Three-index conditions on a few orbitals: doublet AgC at 2.9 Å, (11e, 8o)

The bond is stretched from 1.97 to 2.9 Å. H is the Coulomb Hamiltonian of 11 electrons in the 8 natural orbitals of a ²B₁ CASSCF/def2-SVP (core potential on Ag) solution, with 7 inner orbitals (4 a₁, 1 a₂, 1 b₁, 1 b₂) kept full. This finite model is defined by its integrals in double precision, and its lower bounds say nothing about the continuum.

Orbitals (C2v labels; main atomic weights):
1 (b₁): Ag 4dπ
2 (a₁): Ag 4dσ
3 (b₂): Ag 4dπ
4 (a₁): C 2sσ
5 (a₁): σ; C 2p 57%, Ag 5s 42%
6 (b₁): C 2pπ
7 (a₁): σ*; Ag 5s 56%, C 2p 42%
8 (b₂): C 2pπ

The determinant Φ with occupations |22222100⟩ and unpaired spins up lies at −183.6636 hartree. E is H's lowest doublet eigenvalue, in millihartree (mEh) from there, and −E will be called the correlation energy. On which orbitals must T1 and T2′ be imposed to mend the DQG lower bound?

Energy bounds are rounded outwards (lower ones down, upper ones up). The gaps and percentages that follow come from the printed numbers.

⟨H⟩ is linear in the one- and two-electron density matrices (the moments), so its minimum under conditions that every state obeys is a lower bound, here certified in interval arithmetic. The minimizing moments are called the optimum. With annihilators a, occupations n = a†a and their total N, ⟨B†B⟩ ≥ 0 for any linear combination B of monomials aa (D), a†a† (Q) or a†a (G). For aaa (T1) or a†aa (T2), the three-electron terms cancel in ⟨B†B + BB†⟩ ≥ 0. T2′ is ⟨B†B + CC†⟩ ≥ 0, where C is of type a†aa and B adds single annihilators to it. With S_z = S = 1/2, the sum rules are ⟨X(N↑ − 6)⟩ = ⟨X(N↓ − 5)⟩ = ⟨XS₊⟩ = 0 for X = 1 or a†a.

Full CI (252 ²B₁ functions) gives a state Ψ with the leading weights |22222100⟩ 0.713, |22220120⟩ 0.162, |22221110⟩ 0.10, |22202102⟩ 0.016, |22200122⟩ 0.0039, |22201112⟩ 0.0023 and occupations 2.000, 2.000, 2.000, 1.952, 1.563, 1.000, 0.435, 0.051. Ψ proves E ≤ −87.2972 and is numerically exact, so a lower bound's gap to that is its own slack. DQG gives E ≥ −91.34 in 0.6 s, a gap of 4.0428 mEh, or 4.6% of the correlation energy.

Restricted to k orbitals, T1 and T2′ are matrices with one row for each operator, or C(2k,3) + 2k C(2k,2) + 2k rows. The DQG optimum, with (uncertified) occupations 2.000, 2.000, 1.999, 1.937, 1.518, 0.997, 0.459, 0.091, violates them by over 10⁻⁵ on 6 of the 28 pairs, 32 of the 56 triples and 58 of the 70 quadruples of orbitals. An eigenvalue is the least value of a condition's mean square over B with coefficients of norm 1. Each line below adds the conditions on one of the most violated sets to DQG, or on all sets of a size at once, as separate matrices.
orbitals | rows | lowest eigenvalue | E ≥ | DQG gap closed
{4,6} | 32 | −0.014 | −90.73 | 15%
{4,5} | 32 | −0.0084 | −90.83 | 13%
{4,6,7} | 116 | −0.017 | −90.36 | 24%
{5,7,8} | 116 | −0.017 | −90.88 | 11%
{4,5,7} | 116 | −0.016 | −88.796 | 63%
{5,6,7,8} | 288 | −0.026 | −90.05 | 32%
{4,5,6,7} | 288 | −0.022 | −88.486 | 71%
{4,5,7,8} | 288 | −0.020 | −87.747 | 89%
{3,5,7,8} | 288 | −0.018 | −90.86 | 12%
all pairs | 896 | – | −90.46 | 22%
all triples | 6496 | – | −88.086 | 80%

Now grow the best of those quadruples, 4 [C 2sσ], 5 [σ], 7 [σ*] and 8 [C 2pπ], by adding each time the orbital that exposes the lowest eigenvalue. The DQG optimum violates T1 on the set. Take B₁ = a₈↑a₅↓a₄↓ and B₂ = a₈↓a₇↑a₄↓ (braces are anticommutators).
rounded mean of | Ψ | DQG
{B₁†, B₁} = n₄↓n₅↓n₈↑ + (1−n₄↓)(1−n₅↓)(1−n₈↑) = 1 − n₄↓ − n₅↓ − n₈↑ + n₄↓n₅↓ + n₄↓n₈↑ + n₅↓n₈↑ | 0.000 | 0.002
{B₂†, B₂} = n₄↓n₇↑n₈↓ + (1−n₄↓)(1−n₇↑)(1−n₈↓) | 0.000 | 0.000
{B₁†, B₂} = [n₄↓ + (1−n₄↓)]a†₅↓a†₈↑a₈↓a₇↑ = a†₅↓a†₈↑a₈↓a₇↑ | 0.000 | 0.013
In the last column B₂ has a mean square of about zero, which by Cauchy–Schwarz leaves no room for such a cross term. For B = B₁ − B₂, ⟨B†B + BB†⟩ = 0.002 + 0.000 − 2×0.013 = −0.024, against 0.000 in Ψ.
The DQG optimum violates T2′ on the set. For B = a†₄↑a₅↓a₄↓, {B†, B} = (1−n₄↑)n₄↓n₅↓ + n₄↑(1−n₄↓)(1−n₅↓) = n₄↑ − n₄↑n₄↓ − n₄↑n₅↓ + n₄↓n₅↓ has the rounded mean 0.000 in Ψ, but −0.008 in that optimum. With 288 rows on {4,5,7,8} (1 s), E ≥ −87.747: 89% of the DQG gap is closed.

Adding orbital 1, 2, 3 or 6 would expose an eigenvalue of −0.00057, −0.00099, −0.00082 or −0.0030, so 6 [C 2pπ] is next. The previous optimum violates T1 on the enlarged set. For B = a₈↑a₆↓a₆↑, {B†, B} = n₆↑n₆↓n₈↑ + (1−n₆↑)(1−n₆↓)(1−n₈↑) = 1 − n₆↑ − n₆↓ − n₈↑ + n₆↑n₆↓ + n₆↑n₈↑ + n₆↓n₈↑ has the rounded mean 0.0000 in Ψ, but −0.0007 in that optimum.
The previous optimum violates T2′ on the enlarged set. Take B₁ = a†₆↓a₅↓a₄↑, B₂ = a†₆↓a₅↓a₅↑, B₃ = a†₆↑a₇↑a₄↑ and B₄ = a†₆↑a₇↑a₅↑, with {B₁†, B₄} = {B₂†, B₃} = 0.
rounded mean of | Ψ | optimum
{B₁†, B₁} = n₄↑n₅↓(1−n₆↓) + (1−n₄↑)(1−n₅↓)n₆↓ = n₆↓ + n₄↑n₅↓ − n₄↑n₆↓ − n₅↓n₆↓ | 0.73251 | 0.73300
{B₂†, B₂} = n₅↑n₅↓(1−n₆↓) + (1−n₅↑)(1−n₅↓)n₆↓ | 0.72919 | 0.72898
{B₃†, B₃} = n₄↑(1−n₆↑)n₇↑ + (1−n₄↑)n₆↑(1−n₇↑) | 0.08408 | 0.08316
{B₄†, B₄} = n₅↑(1−n₆↑)n₇↑ + (1−n₅↑)n₆↑(1−n₇↑) | 0.06997 | 0.06946
{B₁†, B₂} = [n₅↓(1−n₆↓) − (1−n₅↓)n₆↓]a†₄↑a₅↑ = (n₅↓ − n₆↓)a†₄↑a₅↑ | −0.00345 | −0.00421
{B₁†, B₃} = [n₄↑ + (1−n₄↑)]a†₅↓a†₆↑a₇↑a₆↓ = a†₅↓a†₆↑a₇↑a₆↓ | −0.22282 | −0.22217
{B₂†, B₄} = [n₅↑ + (1−n₅↑)]a†₅↓a†₆↑a₇↑a₆↓ = a†₅↓a†₆↑a₇↑a₆↓ | −0.22282 | −0.22217
{B₃†, B₄} = [(1−n₆↑)n₇↑ − n₆↑(1−n₇↑)]a†₄↑a₅↑ = −(n₆↑ − n₇↑)a†₄↑a₅↑ | 0.00500 | 0.00650
For B = 2B₁ − 5B₂ + 6B₃ − 16B₄, the last column gives ⟨B†B + BB†⟩ = 4×0.73300 + 25×0.72898 + 36×0.08316 + 256×0.06946 + 20×0.00421 − 24×0.22217 − 160×0.22217 − 192×0.00650 = −0.11106, against 0.20911 in Ψ. With 580 rows on {4,5,6,7,8} (1.2 s), E ≥ −87.557: 94% of the DQG gap is closed.

Adding orbital 1, 2 or 3 would expose an eigenvalue of −0.00042, −0.00065 or −0.00046, so 2 [Ag 4dσ] is next. The previous optimum violates T2′ on the enlarged set. Take B₁ = a†₅↓a₄↑a₂↑, B₂ = a†₅↓a₅↑a₄↑, B₃ = a†₄↓a₇↑a₅↑ and B₄ = a†₄↓a₅↑a₄↑, with {B₁†, B₃} = 0.
rounded mean of | Ψ | optimum
{B₁†, B₁} = n₂↑n₄↑(1−n₅↓) + (1−n₂↑)(1−n₄↑)n₅↓ = n₅↓ + n₂↑n₄↑ − n₂↑n₅↓ − n₄↑n₅↓ | 0.245240 | 0.245343
{B₂†, B₂} = n₄↑n₅↑(1−n₅↓) + (1−n₄↑)(1−n₅↑)n₅↓ | 0.083110 | 0.082620
{B₃†, B₃} = (1−n₄↓)n₅↑n₇↑ + n₄↓(1−n₅↑)(1−n₇↑) | 0.002496 | 0.003631
{B₄†, B₄} = n₄↑(1−n₄↓)n₅↑ + (1−n₄↑)n₄↓(1−n₅↑) | 0.000246 | 0.000320
{B₁†, B₂} = −[n₄↑(1−n₅↓) − (1−n₄↑)n₅↓]a†₂↑a₅↑ = −(n₄↑ − n₅↓)a†₂↑a₅↑ | −0.000032 | 0.000847
{B₁†, B₄} = [n₄↑ + (1−n₄↑)]a†₂↑a†₄↓a₅↓a₅↑ = a†₂↑a†₄↓a₅↓a₅↑ | 0.000843 | 0.004886
{B₂†, B₃} = −[n₅↑ + (1−n₅↑)]a†₄↑a†₄↓a₇↑a₅↓ = −a†₄↑a†₄↓a₇↑a₅↓ | −0.002058 | −0.002522
{B₂†, B₄} = −[n₄↑n₅↑ − (1−n₄↑)(1−n₅↑)]a†₄↓a₅↓ = (1 − n₄↑ − n₅↑)a†₄↓a₅↓ | −0.003792 | −0.004216
{B₃†, B₄} = −[(1−n₄↓)n₅↑ − n₄↓(1−n₅↑)]a†₇↑a₄↑ = (n₄↓ − n₅↑)a†₇↑a₄↑ | 0.000398 | 0.000472
For B = B₁ − 2B₂ + 4B₃ − 39B₄, the last column gives ⟨B†B + BB†⟩ = 0.245343 + 4×0.082620 + 16×0.003631 + 1521×0.000320 − 4×0.000847 − 78×0.004886 + 16×0.002522 − 156×0.004216 − 312×0.000472 = −0.028465, against 0.243356 in Ψ. With 1,024 rows on {2,4,5,6,7,8} (1.7 s), E ≥ −87.4262: 97% of the DQG gap is closed.

Adding orbital 1 or 3 would expose an eigenvalue of −0.00029 or −0.00028, so 1 [Ag 4dπ] is next. The previous optimum violates T1 on the enlarged set. Take B₁ = a₆↓a₅↓a₁↓ and B₂ = a₇↓a₆↓a₁↓.
rounded mean of | Ψ | optimum
{B₁†, B₁} = n₁↓n₅↓n₆↓ + (1−n₁↓)(1−n₅↓)(1−n₆↓) = 1 − n₁↓ − n₅↓ − n₆↓ + n₁↓n₅↓ + n₁↓n₆↓ + n₅↓n₆↓ | 0.000151 | 0.000147
{B₂†, B₂} = n₁↓n₆↓n₇↓ + (1−n₁↓)(1−n₆↓)(1−n₇↓) | 0.000033 | 0.000011
{B₁†, B₂} = −[n₁↓n₆↓ − (1−n₁↓)(1−n₆↓)]a†₅↓a₇↓ = (1 − n₁↓ − n₆↓)a†₅↓a₇↓ | 0.000062 | 0.000080
In the last column the cross term's size exceeds the Cauchy–Schwarz limit √(0.000147×0.000011) = 0.000040. For B = B₁ − 2B₂, ⟨B†B + BB†⟩ = 0.000147 + 4×0.000011 − 4×0.000080 = −0.000129, against 0.000035 in Ψ.
The previous optimum violates T2′ on the enlarged set. Take B₁ = a†₁↑a₈↓a₈↑, B₂ = a†₁↑a₇↓a₇↑ and B₃ = a†₁↑a₄↓a₄↑.
rounded mean of | Ψ | optimum
{B₁†, B₁} = (1−n₁↑)n₈↑n₈↓ + n₁↑(1−n₈↑)(1−n₈↓) = n₁↑ − n₁↑n₈↑ − n₁↑n₈↓ + n₈↑n₈↓ | 0.97466 | 0.97363
{B₂†, B₂} = (1−n₁↑)n₇↑n₇↓ + n₁↑(1−n₇↑)(1−n₇↓) | 0.73126 | 0.73148
{B₃†, B₃} = (1−n₁↑)n₄↑n₄↓ + n₁↑(1−n₄↑)(1−n₄↓) | 0.02262 | 0.02255
{B₁†, B₂} = [(1−n₁↑) + n₁↑]a†₈↑a†₈↓a₇↓a₇↑ = a†₈↑a†₈↓a₇↓a₇↑ | 0.01027 | 0.01071
{B₁†, B₃} = [(1−n₁↑) + n₁↑]a†₈↑a†₈↓a₄↓a₄↑ = a†₈↑a†₈↓a₄↓a₄↑ | −0.14718 | −0.14712
{B₂†, B₃} = [(1−n₁↑) + n₁↑]a†₇↑a†₇↓a₄↓a₄↑ = a†₇↑a†₇↓a₄↓a₄↑ | −0.01720 | −0.01797
For B = 6B₁ + B₂ + 39B₃, the last column gives ⟨B†B + BB†⟩ = 36×0.97363 + 0.73148 + 1521×0.02255 + 12×0.01071 − 468×0.14712 − 78×0.01797 = −0.04459, against 0.12544 in Ψ. With 1,652 rows on {1,2,4,5,6,7,8} (3.8 s), E ≥ −87.3772: 98% of the DQG gap is closed.

Orbital 3 [Ag 4dπ] comes last. With 2,496 rows on {1,2,3,4,5,6,7,8} (9.1 s), E ≥ −87.3128: 99.6% of the DQG gap is closed, and 0.0156 mEh (0.018% of the correlation energy) is left.

So 4 of the 8 orbitals, with 12% of the rows, bring 89% of what all 8 gain.